Sobolev's inequality for an ellipsoidal well

A particle in three dimensions has H = −∇² − λv (ħ²/2m = 1), with v = 1/(s(s + 1)³) and s² = x² + xy + 2y² + yz + 2z². Enclose the coupling λ* above which it binds.

Bounds are rounded outwards (lower ones down, upper ones up). Their gap and ratio come from the rounded numbers as printed.

Sobolev's inequality ∫|∇ψ|² ≥ 3(π/2)^(4/3)‖ψ‖₆² and Hölder's exclude binding while λ(∫v^(3/2))^(2/3) ≤ 3(π/2)^(4/3). The form s² has the matrix [[1, 1/2, 0], [1/2, 2, 1/2], [0, 1/2, 2]], with determinant 13/4 and trace 5. As ∫s²v^(3/2) ds = 16/105, ∫v^(3/2) = 4π·(16/105)/√(13/4) = 128√13·π/1365, and λ* ≥ 3(143325π²/262144)^(1/3) > 5.26.

For a trial function f(s), cut off far out, |∇s|² averages to a third of the trace. Here f = 1/(s + 1) has ∫s²f′² ds = 1/3 and ∫s²vf² ds = 1/12, so λ* ≤ (5/3)·(1/3)/(1/12) = 20/3 < 6.67.

So 5.26 ≤ λ* ≤ 6.67, a gap of 21% of the upper bound. The bounds' ratio is 1.27, of which a factor 1.13 is the arithmetic over the geometric mean of the matrix's eigenvalues.